Raising a lower bound with dressed operators: 7 electrons in 6 orbitals of CH₃S···CH₃···H with C1 2.22 Å from S and 1.48 Å from H10

The reacting complex CH₃S···CH₃···H, with C1 2.22 Å from S and 1.48 Å from H10, in a straight line. Its heavy atoms lie in the xy plane. Bond lengths in Å: C1–H3 1.08. We keep 7 electrons in 6 atom-centred combinations of ROHF/cc-pVDZ orbitals of the doublet, and freeze the other 28. They are 1 = sp(C1→H3), 2 = s(H3), 3 = p(C1→H10), 4 = s(H10), 5 = pz(S), 6 = p(S).

Let a_p and b_p remove an up and a down electron from orbital p, and E_pq = a_p†a_q + b_p†b_q. Then H = Σ h_pq E_pq + ½ Σ (pq|rs) (E_pq E_rs − δ_qr E_ps) is defined by these rounded integrals, with h_pq = h_qp and (pq|rs) = (qp|rs) = (rs|pq). Any others are set to zero. That can drop small repulsion integrals, apart from their mean field, which we add to h. With that and the rounding, this H is only a model of the active space. Energies are in millihartree.
h11 = −2584, h22 = −2154, h33 = −2412, h44 = −1818, h55 = −2023, h66 = −2072, h12 = −443, h13 = −32, h14 = −53, h15 = −14, h16 = −44, h23 = −47, h24 = −11, h25 = −11, h26 = −8, h34 = −158, h35 = 7, h36 = 119, h46 = 9, h56 = −14
(11|11) = 804, (11|22) = 504, (11|33) = 636, (11|44) = 316, (11|55) = 226, (11|66) = 261, (22|22) = 811, (22|33) = 391, (22|44) = 263, (22|55) = 203, (22|66) = 217, (33|33) = 685, (33|44) = 375, (33|55) = 219, (33|66) = 255, (44|44) = 692, (44|55) = 139, (44|66) = 151, (55|55) = 469, (55|66) = 420, (66|66) = 476
(12|12) = 16, (13|13) = 70, (14|14) = 2, (16|16) = 2, (23|23) = 5, (34|34) = 11, (36|36) = 3, (56|56) = 27
(11|12) = 9, (11|13) = 12, (11|14) = 4, (11|15) = −6, (11|16) = −7, (11|24) = −4, (11|26) = 3, (11|34) = −31, (11|35) = −4, (11|36) = 9, (11|46) = −5, (11|56) = 4, (22|12) = 29, (22|13) = 18, (22|14) = 2, (22|15) = −2, (22|23) = −3, (22|24) = −6, (22|26) = 8, (22|34) = −5, (22|35) = −5, (22|46) = −3, (22|56) = 8, (33|12) = −11, (33|13) = 32, (33|14) = 6, (33|15) = −5, (33|16) = 3, (33|23) = 4, (33|24) = −2, (33|34) = −22, (33|36) = 10, (33|46) = −6, (44|13) = 36, (44|15) = −3, (44|16) = 3, (44|23) = 9, (44|34) = 8, (44|36) = 5, (44|46) = −11, (55|12) = 2, (55|13) = −19, (55|14) = 3, (55|15) = 2, (55|16) = −3, (55|23) = −5, (55|24) = −2, (55|34) = −8, (55|46) = −4, (66|12) = 2, (66|13) = −26, (66|14) = 4, (66|15) = 2, (66|23) = −6, (66|24) = −2, (66|26) = −2, (66|34) = −10, (66|36) = −2, (66|46) = −5
(12|13) = 3, (12|34) = 3, (13|14) = −7, (13|15) = −3, (13|23) = 2, (13|24) = 2, (13|34) = 7, (13|36) = 5

E₀ is the lowest energy of this finite-basis H for 7 electrons with total spin 1/2. ⟨H⟩ is linear in the moments γ_pq = ⟨E_pq⟩ and Γ(pq|rs) = ⟨E_pq E_rs⟩ − δ_qr γ_ps, the spin-free one- and two-electron reduced density matrices (RDMs). As H is real, we can take the state to be real, with γ_pq = γ_qp and Γ(pq|rs) = Γ(rs|pq) = Γ(qp|sr). Minimizing ⟨H⟩ over all values of the moments that meet a chosen set of necessary conditions is a semidefinite program, and gives a lower bound (the variational 2-RDM method, or bootstrap).

Our operators are the excitations E_pq, the triplet excitations M_pq = √6 b_p†a_q, the singlet pairs S_pq = b_q a_p + b_p a_q, the triplet pairs T_pq = √6 a_q a_p, the hole pairs S† and T†, and c_p = √2 a_p and c†. The square roots only clear fractions. Averaging a state over all directions of its spin leaves γ and Γ unchanged, so we always do so, for trial states too. Then γ and Γ determine the averages of our operators' products. Normal ordering gives
⟨M_pq†M_rs⟩ = 3δ_pr γ_qs − Γ(qp|rs) − 2Γ(qs|rp)
⟨S_pq†S_rs⟩ = Γ(pr|qs) + Γ(ps|qr)
⟨T_pq†T_rs⟩ = Γ(pr|qs) − Γ(ps|qr)
For holes, add 2δ_pq w_rs + 2δ_rs w_pq − δ_ps w_rq − δ_rq w_ps to each Γ(pq|rs), where w = δ − γ.

The N-representability conditions that we impose are:
- Sum rules, two for the number of electrons and one for the total spin: Σ γ_pp = 7, Σ_r Γ(pq|rr) = 6γ_pq and Σ Γ(pq|qp) = −12.
- Box bounds: 0 ≤ γ_pp ≤ 2, 0 ≤ Γ(pp|qq) ≤ 4, and any other γ is within ±1 and Γ within ±2.
- ⟨A†A⟩ ≥ 0 for each single operator A above.
- The square O†O has ⟨O†O⟩ ≥ 0 for every real combination O of the operators in a chosen basis, so that their moment matrix ⟨A†B⟩ is positive semidefinite. It has a block for each type of operator, and the constant 1 counts as type E. Complete blocks give the P (S, T), Q (S†, T†) and G (E, M) conditions.

This H is small enough to diagonalize, so we do that first. To make a trial state, we take the main kets of the exact lowest state, and optimize and round their amplitudes. This trial state, which we don't normalize, gives an upper bound. In its kets, pq creates the singlet pair a_p†b_q† + a_q†b_p†, pp creates a_p†b_p†, and a lone p creates a_p†.
ψ = 50|12 34 55 6⟩ + 48|11 34 55 6⟩ + 45|11 44 55 6⟩ + 41|12 33 55 6⟩ + 41|12 44 55 6⟩ + 37|11 33 55 6⟩ + 35|22 34 55 6⟩ + 32|22 33 55 6⟩ + 29|11 55 66 4⟩ + 27|12 55 66 4⟩ + 26|22 44 55 6⟩ + 22|12 33 55 4⟩ − 21|12 36 55 4⟩ + 20|11 33 55 4⟩ − 19|11 36 55 4⟩ + 18|22 55 66 4⟩ + 17|22 33 55 4⟩ + 16|11 55 66 3⟩ + 16|12 55 66 3⟩ − 15|22 36 55 4⟩ − 14|11 44 55 3⟩ − 14|12 44 55 3⟩ + 11|22 55 66 3⟩ − 10|22 44 55 3⟩ − 8|34 55 66 1⟩ − 8|44 55 66 1⟩ − 7|33 55 66 1⟩ − 7|33 55 66 2⟩ − 7|34 55 66 2⟩ + 6|26 33 55 4⟩ − 6|44 55 66 2⟩ − 5|11 26 55 4⟩ + 5|13 55 66 4⟩ + 5|16 33 55 4⟩ − 4|11 44 55 2⟩ + 4|16 22 55 4⟩ + 4|23 55 66 4⟩ + 4|36 44 55 1⟩ + 4|36 44 55 2⟩ + 3|11 23 55 4⟩ − 3|11 34 55 2⟩ + 3|22 44 55 1⟩ − 2|11 26 55 3⟩ − 2|11 33 55 2⟩ − 2|13 22 55 4⟩ − 2|13 22 55 6⟩ + 2|13 24 55 6⟩ − 2|13 26 55 4⟩ + 2|22 34 55 1⟩ + 2|24 33 55 6⟩
Its energy is U ≈ −9978.486, and its correlation energy, counted from the determinant of its most occupied natural orbitals, is 49. The orbitals hold 1.12, 0.86, 0.97, 1.00, 2.00 and 1.04 electrons, each rounded separately. By the gap we mean U minus the lower bound, and by a gain or loss a rise or fall of the lower bound. We also solve with complete blocks beforehand, and use that bound and E₀ to judge our progress and decide when to stop.

We start with these operators in the basis:
Complete blocks: E, T†
The bound is then −10069.0.

The solver's cost grows with the size of the moment matrix, so here we add dressed operators: fixed combinations of up to 5 terms, each of which takes only one row. To find candidates, we take the matrix that each block would have if it were complete, as 1 − θ times its value at the minimizer plus θ times its value in ψ. We search it for small submatrices with a negative eigenvalue, and round the lowest eigenvectors of the most promising. There are three ways to use each: imposing only its own square, adding it to the basis as one operator, so that it can mix with the others in its block, and adding each of its terms separately. Each way includes the one before. At each step we try each candidate as one operator, and keep the one that gains most. Afterwards we compare the three ways for the winner and a random sample of the others. Choices are made before rounding, and ties or very near ties are broken arbitrarily. Gains, losses and computed bounds follow from the rounded gaps, so a very small gain or loss shows as zero. Moments, matrix entries, weights and other diagnostics are each rounded from unrounded values, so they can disagree in the last digits, or show as zero when small. Numbers are computed in floating point unless they are called proved. Proved bounds are rounded outwards, and the windows between them come from the printed numbers, as do percentages. By the minimizer we mean the optimal moments, taken near their analytic centre if they aren't unique.

The dual solution is a certificate: it writes ⟨H⟩ as the bound plus nonnegative terms, such as weighted squares. A term's slack is its value in ψ, so the slacks add up to the gap and show where the bound, or ψ, falls short. In a tight certificate, an operator's square can therefore have a large weight only if the operator nearly annihilates ψ. A certificate's split into squares isn't unique, so squares that we quote in different places can come from different splits. If a square averages to −v at the minimizer, forcing it up to zero should raise the bound by about kv²/2, where k is its stiffness. A new operator often gains more than that, since it allows other squares too. One extra solve gives the stiffness of every square: 1/k = gᵀ(∇²Φ)⁻¹g, where g is the gradient of that average with respect to the independent moments, and Φ = −μ Σ log det is the interior-point solver's barrier, summed over the blocks and scalar inequalities, at the central path's point with μ = gap/200.

Step 1. The gap is 90.5. We try 16 candidates, and show 5.
Terms with most slack, taking at most one from each block: the square of E11 + 0.87 E33 − 0.68 E44 − 0.6 + … with weight 116 has 23.
The off-diagonal moments that lower the minimizer's energy most, relative to ψ, are Γ(56|56) = −0.27 (0.00 in ψ; coefficient 27 in ⟨H⟩, counting every term with this moment), Γ(13|13) = −0.10 (0.00 in ψ; coefficient 70 in ⟨H⟩) and Γ(34|34) = −0.25 (0.27 in ψ; coefficient 11 in ⟨H⟩).
The minimizer has Γ(34|34) = −0.25 (0.27 in ψ; coefficient 11 in ⟨H⟩), γ33 = 0.92, γ34 = 0.81, γ44 = 1.02, Γ(33|33) = 0.16, Γ(33|34) = 0.34, Γ(33|44) = 0.79 and Γ(34|43) = 0.68. For O = M34 − M43 − 0.7 M33,
⟨O†O⟩ = [3γ44 − 2Γ(33|44) − Γ(34|43)] + [3γ33 − 2Γ(33|44) − Γ(34|43)] + 0.49[3γ33 − 3Γ(33|33)] + 6Γ(34|34) − 1.4[3γ34 − 3Γ(33|34)] − 4.2Γ(33|34) = 0.80 + 0.50 + 1.12 − 1.50 − 1.97 − 1.43 = −2.48, against 1.3 in ψ.
θ | O | ⟨O†O⟩ | in ψ | k | kv²/2 | gain from its square | as one operator | as separate terms
0 | M34 − M43 − 0.7 M33 | −2.5 | 1.3 | 2.9 | 9.1 | 8.2 | 8.2 | 10.9
0.7 | M34 − M43 − 0.8 M33 + 0.5 M44 − 0.3 M66 | −2.9 | 0.18 | 5.2 | 22 | 21.6 | 21.6 | 22.5
0.7 | S34 − 0.9 S44 − 0.8 S33 | −1.2 | 0.08 | 28 | 20 | 16.3 | 16.3 | 16.6
0 | S44† + S66† + 0.9 S33† + 0.7 S55† + 0.6 S34† | −3.6 | 1.1 | 2.8 | 18 | 16.2 | 16.2 | 30.1
0 | S55† + S66† | −1.1 | 0.22 | 26 | 16 | 5.1 | 5.1 | 5.2
We keep M34 − M43 − 0.8 M33 + 0.5 M44 − 0.3 M66. To see why M34 and M44 go together, note that M34|12 44 55 6⟩ = −M44|12 34 55 6⟩. These kets have amplitudes 41 and 50 in ψ, so they cancel in M34 + 0.82 M44. Its square averages to 0.53 in ψ, against 1.2 for M34 alone.

Step 2. The gap is 68.9. We try 17 candidates, and show 5.
Slack in each block or other part of the certificate, leaving out any that rounds to zero: single operators 2, E 65, M 2.
The minimizer has Γ(12|12) = 0.13 (0.39 in ψ; coefficient 16 in ⟨H⟩), Γ(11|11) = 0.44, Γ(11|12) = 0.54, Γ(11|22) = 0.68, Γ(12|21) = 0.68, Γ(12|22) = 0.38 and Γ(22|22) = 0.18. For O = S12 − S22 − 0.8 S11,
⟨O†O⟩ = [Γ(11|22) + Γ(12|21)] + 2Γ(22|22) + 1.28Γ(11|11) − 4Γ(12|22) − 3.2Γ(11|12) + 3.2Γ(12|12) = 1.36 + 0.36 + 0.56 − 1.52 − 1.73 + 0.42 = −0.55, against 0.29 in ψ.
θ | O | ⟨O†O⟩ | in ψ | k | kv²/2 | gain from its square | as one operator | as separate terms
0.7 | M12 − 0.8 M21 − 0.7 M11 + 0.6 M22 | −1.0 | 0.08 | 28 | 14 | 18.4 | 20.2 | 24.5
0 | S33 + 0.6 S36 + 0.6 S66 + 0.5 S22 − 0.4 S34 | −0.86 | 0.24 | 15 | 5.5 | 5.6 | 5.6 | 6.9
0 | S12 − S22 − 0.8 S11 | −0.55 | 0.29 | 37 | 5.6 | 5.9 | 5.9 | 8.4
0.7 | S55† + 0.8 S66† + 0.5 S46† | −1.0 | 0.04 | 20 | 10 | 5.0 | 5.0 | 5.8
0 | T36 − 0.8 T46 | −0.30 | 0.14 | 26 | 1.2 | 1.0 | 1.0 | 1.0
We keep M12 − 0.8 M21 − 0.7 M11 + 0.6 M22. The operator M22 − 0.9 M21 takes an electron from the antibonding combination of s(H3) and sp(C1→H3), φ2 − 0.9φ1 (where φ_p is orbital p), which holds only 0.02 electrons. So its square averages to only 0.047 in ψ, against 1.7 for M22 alone.

Step 3. The gap is 48.7. We try 17 candidates, and show 5.
Off the diagonal, the energy is lowered most by γ36 = −0.53 (−0.44 in ψ; coefficient 238 in ⟨H⟩), Γ(13|13) = −0.12 (0.00 in ψ; coefficient 70 in ⟨H⟩) and Γ(56|56) = −0.25 (0.00 in ψ; coefficient 27 in ⟨H⟩).
The minimizer has Γ(56|56) = −0.25 (0.00 in ψ; coefficient 27 in ⟨H⟩) and γ66 = 1.24 (1.04 in ψ). For A = S66†, B = S55†, C = S46† and D = S33†,
⟨A†A⟩ = 4 − 4γ66 + 2Γ(66|66) = 0.05
⟨A†B⟩ = 2Γ(56|56) = −0.51, ⟨B†B⟩ = 4 − 4γ55 + 2Γ(55|55) = 0
⟨A†C⟩ = −2γ46 + 2Γ(46|66) = −0.24, ⟨B†C⟩ = 2Γ(45|65) = −0.06, ⟨C†C⟩ = 2 − γ44 − γ66 + Γ(44|66) + Γ(46|64) = 0.23
⟨A†D⟩ = 2Γ(36|36) = −0.33, ⟨B†D⟩ = 2Γ(35|35) = −0.11, ⟨C†D⟩ = 2Γ(34|36) = −0.36, ⟨D†D⟩ = 4 − 4γ33 + 2Γ(33|33) = 0.86
So O = A + 0.9B + 0.5C + 0.4D has ⟨O†O⟩ = −1.5, against 0.23 in ψ.
θ | O | ⟨O†O⟩ | in ψ | k | kv²/2 | gain from its square | as one operator | as separate terms
0 | S33 + 0.6 S36 + 0.6 S66 + 0.4 S22 − 0.4 S34 | −0.68 | 0.18 | 18 | 4.2 | 4.8 | 4.8 | 6.3
0 | S55† + S66† | −1.0 | 0.22 | 23 | 12 | 4.6 | 4.6 | 5.0
0 | S66† + 0.9 S55† + 0.5 S46† + 0.4 S33† | −1.5 | 0.23 | 12 | 14 | 7.0 | 7.0 | 10.0
0.7 | T34 − 0.9 T46 + 0.7 T36 + 0.2 T13 − 0.2 T24 | −0.48 | 0.085 | 23 | 2.6 | 2.3 | 2.3 | 3.0
0 | T34 − 0.5 T46 | −0.21 | 0.069 | 98 | 2.2 | 2.0 | 2.0 | 2.0
We keep S66† + 0.9 S55† + 0.5 S46† + 0.4 S33†. Note that S66†|12 33 55 4⟩ = −2 S46†|12 33 55 6⟩. These kets have amplitudes 22 and 41 in ψ, so they cancel in S66† + 1.1 S46†. Its square averages to 0.064 in ψ, against 0.22 for S66† alone.

Step 4. The gap is 41.7. We try 20 candidates, and show 6.
The minimizer has γ66 = 1.24 (1.04 in ψ) and γ36 = −0.58 (−0.44 in ψ; coefficient 238 in ⟨H⟩). For A = S66†, B = S36† and C = S33†,
⟨A†A⟩ = 4 − 4γ66 + 2Γ(66|66) = 0.09
⟨A†B⟩ = −2γ36 + 2Γ(36|66) = 0.41, ⟨B†B⟩ = 2 − γ33 − γ66 + Γ(33|66) + Γ(36|63) = 0.89
⟨A†C⟩ = 2Γ(36|36) = −0.20, ⟨B†C⟩ = −2γ36 + 2Γ(33|36) = 0.68, ⟨C†C⟩ = 4 − 4γ33 + 2Γ(33|33) = 0.87
So O = A − 0.7B + 0.6C has ⟨O†O⟩ = −0.55, against 0.15 in ψ.
θ | O | ⟨O†O⟩ | in ψ | k | kv²/2 | gain from its square | as one operator | as separate terms
0.7 | M53 − 0.9 M54 + 0.4 M56 | −0.33 | 0 | 7.4 | 0.4 | 0.3 | 0.3 | 0.4
0.7 | S66† + 0.7 S33† − 0.7 S36† + 0.6 S34† + 0.5 S44† | −0.93 | 0.042 | 16 | 6.9 | 6.0 | 6.3 | 8.7
0 | S66† − 0.7 S36† + 0.6 S33† | −0.55 | 0.15 | 33 | 5.0 | 3.9 | 4.2 | 5.8
0.7 | T34 − 0.9 T46 + 0.6 T36 + 0.2 T13 − 0.2 T24 | −0.44 | 0.091 | 24 | 2.3 | 2.0 | 2.0 | 2.3
0.7 | T34 − 0.8 T46 + 0.5 T36 | −0.34 | 0.075 | 34 | 2.0 | 1.6 | 1.6 | 1.9
0 | c2 − 0.9 c1 + 0.2 c6 | −0.013 | 0.047 | 1400 | 0.1 | 0.1 | 0.1 | 0.1
We keep S66† + 0.7 S33† − 0.7 S36† + 0.6 S34† + 0.5 S44†. The operator S44† + S34† puts an electron into the bonding combination of s(H10) and p(C1→H10), φ4 + φ3, which already holds 1.81 electrons. So its square averages to only 0.13 in ψ, against 0.60 for S44† alone.

Step 5. The gap is 35.4. We try 18 candidates, and show 5.
Terms with most slack: the square of E11 + 0.97 E33 + 0.92 E22 − 1.97 + … with weight 42 has 8; the square of M12 − 0.8 M21 − 0.7 M11 + 0.6 M22 + … with weight 32 has 2.6.
Off the diagonal, the energy is lowered most by γ36 = −0.53 (−0.44 in ψ; coefficient 238 in ⟨H⟩), Γ(13|13) = −0.10 (0.00 in ψ; coefficient 70 in ⟨H⟩) and γ23 = 0.13 (0.06 in ψ; coefficient −94 in ⟨H⟩).
The minimizer has Γ(23|23) = −0.12 (0.00 in ψ; coefficient 5 in ⟨H⟩) and Γ(33|33) = 0.28 (0.34 in ψ). For A = S33, B = S34, C = S22 and D = S36,
⟨A†A⟩ = 2Γ(33|33) = 0.555
⟨A†B⟩ = 2Γ(33|34) = 0.697, ⟨B†B⟩ = Γ(33|44) + Γ(34|43) = 1.15
⟨A†C⟩ = 2Γ(23|23) = −0.23, ⟨B†C⟩ = 2Γ(23|24) = 0.03, ⟨C†C⟩ = 2Γ(22|22) = 0.55
⟨A†D⟩ = 2Γ(33|36) = −0.44, ⟨B†D⟩ = Γ(33|46) + Γ(34|63) = −0.11, ⟨C†D⟩ = 2Γ(23|26) = −0.02, ⟨D†D⟩ = Γ(33|66) + Γ(36|63) = 0.97
So O = A − 0.5B + 0.4C + 0.4D has ⟨O†O⟩ = −0.12, against 0.13 in ψ.
θ | O | ⟨O†O⟩ | in ψ | k | kv²/2 | gain from its square | as one operator | as separate terms
0.7 | M33 + 0.8 M36 − 0.7 M34 + 0.6 M43 + 0.5 M46 | −0.52 | 0.089 | 15 | 2.0 | 2.0 | 3.6 | 6.0
0.7 | M11 − M12 + 0.3 M22 − 0.1 M16 | −0.18 | 0.016 | 110 | 1.8 | 3.1 | 4.0 | 5.2
0 | S33 − 0.5 S34 + 0.4 S22 + 0.4 S36 | −0.12 | 0.13 | 120 | 0.9 | 1.1 | 1.1 | 1.3
0.7 | T34 − 0.6 T46 + 0.3 T36 + 0.1 T13 − 0.1 T24 | −0.24 | 0.041 | 70 | 2.0 | 2.1 | 2.1 | 2.3
0 | c2 − 0.9 c1 − 0.4 c3 + 0.3 c4 | −0.014 | 0.053 | 790 | 0.1 | 0.1 | 0.1 | 0.1
We keep M11 − M12 + 0.3 M22 − 0.1 M16. The operator M12 − 0.9 M11 takes an electron from the antibonding combination of s(H3) and sp(C1→H3), φ2 − 0.9φ1, which holds only 0.02 electrons. So its square averages to only 0.073 in ψ, against 0.90 for M12 alone.

Step 6. The gap is 31.4. We try 12 candidates, and show 6.
The minimizer has Γ(34|46) = 0.41 (0.19 in ψ; coefficient 0 in ⟨H⟩), Γ(36|44) = −0.58 (−0.44 in ψ; coefficient 10 in ⟨H⟩), Γ(33|44) = 0.75, Γ(34|43) = 0.46, Γ(44|66) = 1.22 and Γ(46|64) = −0.83. For O = T34 − 0.4 T46,
⟨O†O⟩ = [Γ(33|44) − Γ(34|43)] + 0.16[Γ(44|66) − Γ(46|64)] − 0.8[Γ(34|46) − Γ(36|44)] = 0.290 + 0.328 − 0.792 = −0.174, against 0.039 in ψ.
θ | O | ⟨O†O⟩ | in ψ | k | kv²/2 | gain from its square | as one operator | as separate terms
0 | M43 − 0.6 M44 + 0.5 M46 | −0.29 | 0.084 | 52 | 2.2 | 2.3 | 3.8 | 4.1
0.7 | M34 − 0.8 M33 + 0.5 M63 − 0.5 M64 − 0.4 M36 | −0.44 | 0.067 | 13 | 1.3 | 1.0 | 2.2 | 5.1
0 | S33 − 0.5 S34 + 0.4 S22 + 0.4 S36 | −0.13 | 0.13 | 120 | 1.0 | 1.0 | 1.0 | 1.1
0.7 | S33 + 0.8 S22 − 0.6 S34 − 0.5 S12 + 0.4 S36 | −0.19 | 0.024 | 77 | 1.4 | 1.5 | 1.5 | 1.8
0 | S46† + 0.6 S44† + 0.5 S66† + 0.4 S36† − 0.3 S33† | −0.40 | 0.036 | 19 | 1.5 | 1.5 | 1.5 | 4.2
0 | T34 − 0.4 T46 | −0.17 | 0.039 | 110 | 1.6 | 1.8 | 1.8 | 2.0
We keep M43 − 0.6 M44 + 0.5 M46. Note that M43|12 33 55 6⟩ = M44|12 34 55 6⟩. These kets have amplitudes 41 and 50 in ψ, so they cancel in M43 − 0.82 M44. Its square averages to 0.44 in ψ, against 1.1 for M43 alone.

Step 7. The gap is 27.63. We try 14 candidates, and show 5.
The minimizer has Γ(23|23) = −0.12 (0.00 in ψ; coefficient 5 in ⟨H⟩) and Γ(24|24) = −0.09 (0.00 in ψ; coefficient 0 in ⟨H⟩). For A = S34, B = S44, C = S33 and D = S22,
⟨A†A⟩ = Γ(33|44) + Γ(34|43) = 1.12
⟨A†B⟩ = 2Γ(34|44) = 0.794, ⟨B†B⟩ = 2Γ(44|44) = 0.61
⟨A†C⟩ = 2Γ(33|34) = 0.75, ⟨B†C⟩ = 2Γ(34|34) = 0.45, ⟨C†C⟩ = 2Γ(33|33) = 0.63
⟨A†D⟩ = 2Γ(23|24) = 0.03, ⟨B†D⟩ = 2Γ(24|24) = −0.17, ⟨C†D⟩ = 2Γ(23|23) = −0.24, ⟨D†D⟩ = 2Γ(22|22) = 0.53
So O = A − 0.8B − 0.7C − 0.6D has ⟨O†O⟩ = −0.21, against 0.24 in ψ.
θ | O | ⟨O†O⟩ | in ψ | k | kv²/2 | gain from its square | as one operator | as separate terms
0 | M34 − 0.9 M33 + 0.8 M63 − 0.7 M64 − 0.5 M36 | −0.50 | 0.18 | 4.7 | 0.59 | 0.56 | 1.82 | 3.30
0.7 | M53 − 0.8 M54 + 0.6 M56 − 0.2 M51 + 0.2 M52 | −0.18 | 0 | 11 | 0.18 | 0.16 | 0.19 | 0.24
0 | S34 − 0.8 S44 − 0.7 S33 − 0.6 S22 | −0.21 | 0.24 | 28 | 0.62 | 0.57 | 0.57 | 0.75
0.7 | S35† + 0.8 S45† − 0.5 S56† | −0.21 | 0 | 51 | 1.1 | 1.35 | 1.35 | 2.00
0 | S56† − 0.9 S35† | −0.13 | 0 | 71 | 0.60 | 1.18 | 1.20 | 1.49
We keep M34 − 0.9 M33 + 0.8 M63 − 0.7 M64 − 0.5 M36. Note that M63|12 33 55 6⟩ = M64|12 34 55 6⟩. These kets have amplitudes 41 and 50 in ψ, so they cancel in M63 − 0.82 M64. Its square averages to 0.41 in ψ, against 1.2 for M63 alone.

Step 8. The gap is 25.81. We try 14 candidates, and show 5.
Slack by part: single operators 0.1, E 19.3, M 4.5, S† 1.5, T† 0.4.
Terms with most slack: the square of E13 + 0.8 E33 + 0.78 E44 − 2.49 + … with weight 68 has 5; the square of M12 − 0.77 M11 + 0.7 M43 − 0.63 M21 + … with weight 21 has 2.2; the square of S66† + 0.57 S33† + 0.4 S55† − 0.39 S36† + … with weight 16 has 1.5.
Off the diagonal, the energy is lowered most by γ36 = −0.49 (−0.44 in ψ; coefficient 238 in ⟨H⟩), Γ(13|13) = −0.12 (0.00 in ψ; coefficient 70 in ⟨H⟩) and γ23 = 0.10 (0.06 in ψ; coefficient −94 in ⟨H⟩).
The minimizer has γ66 = 1.14 (1.04 in ψ) and Γ(33|55) = 1.82 (1.94 in ψ). For A = S56† and B = S35†,
⟨A†A⟩ = 2 − γ55 − γ66 + Γ(55|66) + Γ(56|65) = 0
⟨A†B⟩ = −γ36 + Γ(35|56) + Γ(36|55) = 0.08, ⟨B†B⟩ = 2 − γ33 − γ55 + Γ(33|55) + Γ(35|53) = 0.01
So O = A − 0.9B has ⟨O†O⟩ = −0.14, against 0 in ψ.
θ | O | ⟨O†O⟩ | in ψ | k | kv²/2 | gain from its square | as one operator | as separate terms
0 | S22 − 0.9 S34 + 0.7 S33 + 0.7 S44 − 0.4 S12 | −0.34 | 0.16 | 21 | 1.2 | 1.49 | 1.49 | 1.63
0.7 | S35† + 0.8 S45† − 0.5 S56† | −0.25 | 0 | 54 | 1.7 | 1.64 | 1.64 | 2.01
0 | S56† − 0.9 S35† | −0.14 | 0 | 65 | 0.64 | 1.17 | 1.22 | 1.49
0.7 | T12 + 0.1 T16 | −0.025 | 0.0054 | 3700 | 1.2 | 0.93 | 0.93 | 0.94
0.7 | T12 − 0.1 T23 + 0.07 T24 + 0.04 T16 | −0.029 | 0.0036 | 3800 | 1.6 | 1.14 | 1.14 | 1.38
We keep S35† + 0.8 S45† − 0.5 S56†. Since S56† puts an electron into the nearly full pz(S), it nearly annihilates ψ, and its square averages to about 0 there.

Step 9. The gap is 24.17. We try 13 candidates, and show 4.
The minimizer has Γ(12|21) = 0.580 (0.555 in ψ; coefficient 16 in ⟨H⟩) and Γ(11|23) = 0.11 (0.07 in ψ; coefficient 0 in ⟨H⟩). For A = T12, B = T13 and C = T24,
⟨A†A⟩ = Γ(11|22) − Γ(12|21) = 0
⟨A†B⟩ = Γ(11|23) − Γ(12|31) = 0.18, ⟨B†B⟩ = Γ(11|33) − Γ(13|31) = 1.55
⟨A†C⟩ = Γ(12|24) − Γ(14|22) = 0.04, ⟨B†C⟩ = Γ(12|34) − Γ(14|32) = 1.10, ⟨C†C⟩ = Γ(22|44) − Γ(24|42) = 1.29
So O = A − 0.2B + 0.1C has ⟨O†O⟩ = −0.033, against 0.014 in ψ.
θ | O | ⟨O†O⟩ | in ψ | k | kv²/2 | gain from its square | as one operator | as separate terms
0 | M23 + 0.9 M13 − 0.8 M14 − 0.8 M24 − 0.5 M32 | −0.47 | 0.37 | 5.8 | 0.64 | 0.68 | 0.90 | 1.76
0 | S55† + S66† − 0.4 S36† | −0.21 | 0.026 | 27 | 0.60 | 0.50 | 0.70 | 1.33
0.7 | S66† + 0.9 S46† + 0.8 S12† + 0.8 S22† + 0.3 S44† | −0.37 | 0.017 | 6.2 | 0.42 | 0.50 | 1.29 | 3.14
0 | T12 − 0.2 T13 + 0.1 T24 | −0.033 | 0.014 | 2000 | 1.1 | 1.03 | 1.03 | 1.19
We keep S66† + 0.9 S46† + 0.8 S12† + 0.8 S22† + 0.3 S44†. The operator S22† + 1.1 S12† puts an electron into the bonding combination of s(H3) and sp(C1→H3), φ2 + 1.1φ1, which already holds 1.96 electrons. So its square averages to only 0.042 in ψ, against 1.1 for S22† alone.

Step 10. The gap is 22.88. We try 15 candidates, and show 4.
The minimizer has Γ(23|23) = −0.11 (0.00 in ψ; coefficient 5 in ⟨H⟩) and Γ(24|24) = −0.08 (0.00 in ψ; coefficient 0 in ⟨H⟩). For A = S34, B = S44, C = S33 and D = S22,
⟨A†A⟩ = Γ(33|44) + Γ(34|43) = 1.16
⟨A†B⟩ = 2Γ(34|44) = 0.808, ⟨B†B⟩ = 2Γ(44|44) = 0.62
⟨A†C⟩ = 2Γ(33|34) = 0.776, ⟨B†C⟩ = 2Γ(34|34) = 0.47, ⟨C†C⟩ = 2Γ(33|33) = 0.64
⟨A†D⟩ = 2Γ(23|24) = 0.02, ⟨B†D⟩ = 2Γ(24|24) = −0.15, ⟨C†D⟩ = 2Γ(23|23) = −0.23, ⟨D†D⟩ = 2Γ(22|22) = 0.54
So O = A − 0.8B − 0.7C − 0.5D has ⟨O†O⟩ = −0.15, against 0.18 in ψ.
θ | O | ⟨O†O⟩ | in ψ | k | kv²/2 | gain from its square | as one operator | as separate terms
0 | S34 − 0.8 S44 − 0.7 S33 − 0.5 S22 | −0.15 | 0.18 | 44 | 0.50 | 0.58 | 0.58 | 0.70
0 | T12 + 0.1 T26 | −0.021 | 0.0047 | 3600 | 0.79 | 0.73 | 0.73 | 0.76
0 | T12 − 0.2 T13 + 0.1 T24 | −0.031 | 0.014 | 2100 | 1.0 | 1.00 | 1.00 | 1.16
0.7 | T12 − 0.1 T23 + 0.06 T24 + 0.05 T16 | −0.029 | 0.0035 | 3800 | 1.6 | 1.25 | 1.25 | 1.35
We keep T12 − 0.1 T23 + 0.06 T24 + 0.05 T16. The operator T24 − T23 takes an electron from the antibonding combination of s(H10) and p(C1→H10), φ4 − φ3, which holds only 0.16 electrons. So its square averages to only 0.43 in ψ, against 1.3 for T24 alone.

With 10 dressed operators, the bound is −10000.12 and the gap is 21.63. We stop here to keep the program small. The operators' squares alone would leave a gap of 28.42, and their separate terms (30 operators) would leave 14.41.
For comparison, a greedy search with up to 10 plain operators picks these, with the gap after each: S33†, S34† and S44† → 68.1; M11, M12 and M21 → 48.0; S55† and S66† → 40.2; S36† → 37.0; S46† → 32.9.

Completing every block, which gives all of P, Q and G, would leave a gap of 8.79. Adding the T1 and T2 conditions as well, ⟨O†O + OO†⟩ ≥ 0 for every cubic O, would leave 2.379.

The sum-of-squares certificate for the conditions that we chose, rounded to rational numbers and verified in exact arithmetic, proves E₀ ≥ −10000.12. These are some of its main squares:
weight | operator | slack
418 | E11 + 0.55 E33 + 0.42 E22 − 2.05 + … | 1.1
368 | E44 + 0.33 E33 − 0.27 E43 − 1.37 + … | 1.2
286 | E22 + 0.53 E12 − 0.31 E21 − 1.06 + … | 0.6
133 | E33 + 0.33 E43 − 0.3 E34 − 1.05 + … | 0.9
81 | E13 + 0.45 E23 + 0.41 E31 − 0.23 E14 + … | 3.0
50 | E31 − 0.75 E32 + 0.21 E42 + 0.26 + … | 1.4

With the trial state, we have proved −10000.12 ≤ E₀ ≤ −9978.48, a window of 21.64, or 44% of ψ's correlation energy. Our earlier diagonalization gave E₀ ≈ −9980.38, so the lower bound is off by 19.74 and the upper by 1.90.